Kerr modes with pair hopping on an infinite chain

The a are boson annihilation operators, with no limit on the numbers n = a†a. H is the sum of h over all shifts of the site numbers. Enclose the ground-state energy per site, e₀, for
  (a) h = −2a₁†a₁ + 5a₁†²a₁² − (4a₁² + 2a₂†²a₁² + h.c.)
  (b) h = −2a₁†a₁ + 5a₁†²a₁² − (3a₁² + 2a₂†²a₁² + h.c.)
  (c) h = 5a₁†²a₁² − (2a₁² + a₂†²a₁² + h.c.)
  (d) h = a₁†a₁ + 3a₁†²a₁² − (6a₁² + a₂†²a₁² + h.c.)

Bounds are rounded outwards (lower ones down, upper ones up). Percentages come from the rounded numbers as printed.

(a) With |A|² = A†A, put each term that changes the n's into a square:
  2|a₁² − a₂²|² = 2a₁†²a₁² + 2a₂†²a₂² − (2a₂†²a₁² + h.c.)
  (4/5)|−5 + a₁²|² = 20 + (4/5)a₁†²a₁² − (4a₁² + h.c.)
Since a†²a² = n(n − 1), what is left, up to shifts, is −20 and a function of each whole number n:
  (1/5)n₁(n₁ − 1) − 2n₁ ≥ −6, at n₁ = 5
The squares are nonnegative, so adding all this gives e₀ ≥ −26.

For an upper bound, take coherent states with α = (2.2) in every cell, which replace each a and a† by its α. Then ⟨h⟩ = −2·4.84 + 5·23.4256 − 8·4.84 − 4·23.4256 = −24.9744.

Hence −26 ≤ e₀ ≤ −24.9744, a gap of 4.1% of the trial energy's depth below the vacuum (at 0).

(b) Take
  2|a₁² − a₂²|² = 2a₁†²a₁² + 2a₂†²a₂² − (2a₂†²a₁² + h.c.)
  (3/4)|−4 + a₁²|² = 12 + (3/4)a₁†²a₁² − (3a₁² + h.c.)
What is left, up to shifts, is −12 and
  (1/4)n₁(n₁ − 1) − 2n₁ ≥ −5, at n₁ = 4
So e₀ ≥ −17.

For an upper bound, take coherent states with α = (2) in every cell. Then ⟨h⟩ = −2·4 + 5·16 − 6·4 − 4·16 = −16.

Hence −17 ≤ e₀ ≤ −16, a gap of 6.3% of the trial energy's depth below the vacuum (at 0).

(c) Take
  |a₁² − a₂²|² = a₁†²a₁² + a₂†²a₂² − (a₂†²a₁² + h.c.)
  (1/3)|−2 + 3a₁²|² = 4/3 + 3a₁†²a₁² − (2a₁² + h.c.)
What is left, up to shifts, is −4/3 and
  nothing on site 1
So e₀ ≥ −4/3 ≥ −1.3334.

For an upper bound, take coherent states with α = (0.8) in every cell. Then ⟨h⟩ = 5·0.4096 − 4·0.64 − 2·0.4096 = −1.3312.

Hence −1.3334 ≤ e₀ ≤ −1.3312, a gap of 0.17% of the trial energy's depth below the vacuum (at 0).

(d) Take
  |a₁² − a₂²|² = a₁†²a₁² + a₂†²a₂² − (a₂†²a₁² + h.c.)
  |−6 + a₁²|² = 36 + a₁†²a₁² − (6a₁² + h.c.)
What is left, up to shifts, is −36 and
  n₁ ≥ 0, at n₁ = 0
So e₀ ≥ −36.

For an upper bound, take coherent states with α = (2.4) in every cell. Then ⟨h⟩ = 5.76 + 3·33.1776 − 12·5.76 − 2·33.1776 = −30.1824.

Hence −36 ≤ e₀ ≤ −30.1824, a gap of 19% of the trial energy's depth below the vacuum (at 0).